Bounds on the width of the lowest band of a planar rotor in the potential −2 cos φ − 15 cos 3φ + 10 cos 4φ

A planar rotor has H = (n − g)² + V in units of its rotational constant, with V = −2 cos φ − 15 cos 3φ + 10 cos 4φ and n = −i d/dφ on functions of period 2π. A flux of g quanta threads its ring. Bound the width of the lowest band, Δ, which is the ground energy at g = ½ minus that at g = 0.

Bounds, including derived ones, are rounded outwards (lower ones down, upper ones up). The relative width of Δ's interval comes from the printed numbers.

Gauging g away makes ψ periodic at g = 0 and antiperiodic at g = ½. Let E₀ be the lowest periodic level, and E₊ and E₋ the lowest even and odd antiperiodic ones, so that Δ = min(E₊, E₋) − E₀. In z = cos φ, V = 80z⁴ − 60z³ − 80z² + 43z + 10. Each of these states has the sign of a known function G, so μₜ = ∫zᵗ Gψ dφ are moments of a positive measure (Handy and Bessis). Write (H − E)Gh = GR, with primes for d/dz. Then ∫GRψ = 0 for h = zᵗ is their recursion, and their Hankel minors are nonnegative.
For E₀, with G = 1 and μ₀ = 1:
  R = (z² − 1)h″ + zh′ + (80z⁴ − 60z³ − 80z² + 43z + 10 − E)h
  80μₜ₊₄ − 60μₜ₊₃ − 80μₜ₊₂ + 43μₜ₊₁ + [(t² + 10) − E]μₜ − t(t − 1)μₜ₋₂ = 0
  μ₄ = (−10 + E − 43μ₁ + 80μ₂ + 60μ₃)/80
  μ₅ = (−30 + 3E − 173μ₁ + 4Eμ₁ + 68μ₂ + 500μ₃)/320
  μ₆ = (−218 + 25E − 1207μ₁ + 12Eμ₁ + 1260μ₂ + 16Eμ₂ + 1772μ₃)/1280
  μ₂μ₄ − μ₃² = (−10μ₂ + Eμ₂ − 43μ₁μ₂ + 80μ₂² + 60μ₂μ₃ − 80μ₃²)/80 ≥ 0
For E₊, with G = cos(φ/2) and μ₀ = 1:
  R = (z² − 1)h″ + (2z − 1)h′ + (80z⁴ − 60z³ − 80z² + 43z + 10.25 − E)h
  80μₜ₊₄ − 60μₜ₊₃ − 80μₜ₊₂ + 43μₜ₊₁ + [0.25(4t² + 4t + 41) − E]μₜ − tμₜ₋₁ − t(t − 1)μₜ₋₂ = 0
  μ₄ = (−41 + 4E − 172μ₁ + 320μ₂ + 240μ₃)/320
  μ₅ = (−107 + 12E − 712μ₁ + 16Eμ₁ + 272μ₂ + 2000μ₃)/1280
  μ₆ = (−849 + 100E − 4760μ₁ + 48Eμ₁ + 4896μ₂ + 64Eμ₂ + 7088μ₃)/5120
  μ₂μ₄ − μ₃² = (−41μ₂ + 4Eμ₂ − 172μ₁μ₂ + 320μ₂² + 240μ₂μ₃ − 320μ₃²)/320 ≥ 0
For E₋, with G = sin(φ/2) and μ₀ = 1:
  R = (z² − 1)h″ + (2z + 1)h′ + (80z⁴ − 60z³ − 80z² + 43z + 10.25 − E)h
  80μₜ₊₄ − 60μₜ₊₃ − 80μₜ₊₂ + 43μₜ₊₁ + [0.25(4t² + 4t + 41) − E]μₜ + tμₜ₋₁ − t(t − 1)μₜ₋₂ = 0
  μ₄ = (−41 + 4E − 172μ₁ + 320μ₂ + 240μ₃)/320
  μ₅ = (−139 + 12E − 712μ₁ + 16Eμ₁ + 272μ₂ + 2000μ₃)/1280
  μ₆ = (−945 + 100E − 5016μ₁ + 48Eμ₁ + 4896μ₂ + 64Eμ₂ + 7088μ₃)/5120
  μ₂μ₄ − μ₃² = (−41μ₂ + 4Eμ₂ − 172μ₁μ₂ + 320μ₂² + 240μ₂μ₃ − 320μ₃²)/320 ≥ 0

An h with R > 0 contradicts this, and so excludes E. For G = 1 and E = −9,
  h = −z⁸ + 20z⁷ − 30z⁵ + 15z⁴ + 16z³ − 4z² + 4z
  h′ = −8z⁷ + 140z⁶ − 150z⁴ + 60z³ + 48z² − 8z + 4
  h″ = −56z⁶ + 840z⁵ − 600z³ + 180z² + 96z − 8
  R = −80z¹² + 1660z¹¹ − 1120z¹⁰ − 4043z⁹ + 3777z⁸ + 4140z⁷ − 3714z⁶ − 2235z⁵ + 1293z⁴ + 556z³ − 100z² − 16z + 8
R is positive for −1 < z < 1, with minimum 0.081 at z ≈ −0.381. Here h changes sign at z = 0. Kept only where h < 0, so that hR < 0, the test function is a trial state of energy below E, so E₀ < −9.
For G = sin(φ/2) and E = −12,
  h = z⁶ + 1.4z⁵ + 0.1z⁴ − 0.05z³ + 0.23z² + 0.032
  h′ = 6z⁵ + 7z⁴ + 0.4z³ − 0.15z² + 0.46z
  h″ = 30z⁴ + 28z³ + 1.2z² − 0.3z + 0.46
  R = 80z¹⁰ + 52z⁹ − 156z⁸ − 79z⁷ + 137.85z⁶ + 73.65z⁵ − 36.765z⁴ − 21.3425z³ + 2.5875z² + 2.136z + 0.252
R is positive for −1 < z < 1, with minimum 0.0021 at z ≈ −0.612. As h > 0 too, the local energy E + R/h exceeds E, and E₋ > −12 (Barta).
The table has the best bounds found as more moments are used, each with an exactly checked h. Diagonalization guides the search for E.

moments up to | E₀ | E₊ | E₋ | Δ | seconds
z⁴ | [−21.4, 27.2] | [−21.2, 27.5] | [−21.1, 27.5] | ≤ 48.9 | 0.1
z⁶ | [−20.8, 14.2] | [−17.8, 13.2] | [−19.9, 16.6] | ≤ 34 | 0.1
z⁸ | [−15.6, −1.7] | [−14.3, −1.9] | [−15.4, 3.0] | ≤ 13.7 | 0.1
z¹⁰ | [−12.4, −7.3] | [−13.2, −7.3] | [−11.9, −8.9] | ≤ 3.5 | 0.2
z¹² | [−11.7, −9.3] | [−11.09, −10.22] | [−11.6, −9.7] | ≤ 1.48 | 0.2
z¹⁶ | [−10.83, −10.66] | [−10.745, −10.698] | [−10.796, −10.69] | ≤ 0.132 | 0.2
z²⁰ | [−10.7488, −10.7428] | [−10.7193, −10.7174] | [−10.7474, −10.7443] | ≤ 0.0045 | 0.3
z²⁴ | [−10.74590, −10.74577] | [−10.718479, −10.718429] | [−10.745839, −10.745788] | ≤ 0.000112 | 0.5
z²⁸ | [−10.7458393, −10.7458376] | [−10.71845138, −10.71845055] | [−10.74581495, −10.74581446] | [0.00002265, 0.00002484] | 0.8
z³² | [−10.745838462, −10.745838448] | [−10.7184509972, −10.7184509883] | [−10.7458146954, −10.7458146923] | [0.0000237526, 0.0000237697] | 1

The last interval for Δ has a width of 7.2×10⁻⁴ times its midpoint. At g = ½ the ground state is odd about φ = 0 in this gauge, and the first excitation energy lies in [0.0273636951, 0.0273637071].

The same method gives Δ as the moment of inertia is scaled, with V and the unit of energy kept. The factors 2 and 3 were not tried, as diagonalization gives too small a Δ there.

factor | Δ
0.5 | [0.0085553, 0.0085631]
1 | [0.0000237526, 0.0000237697]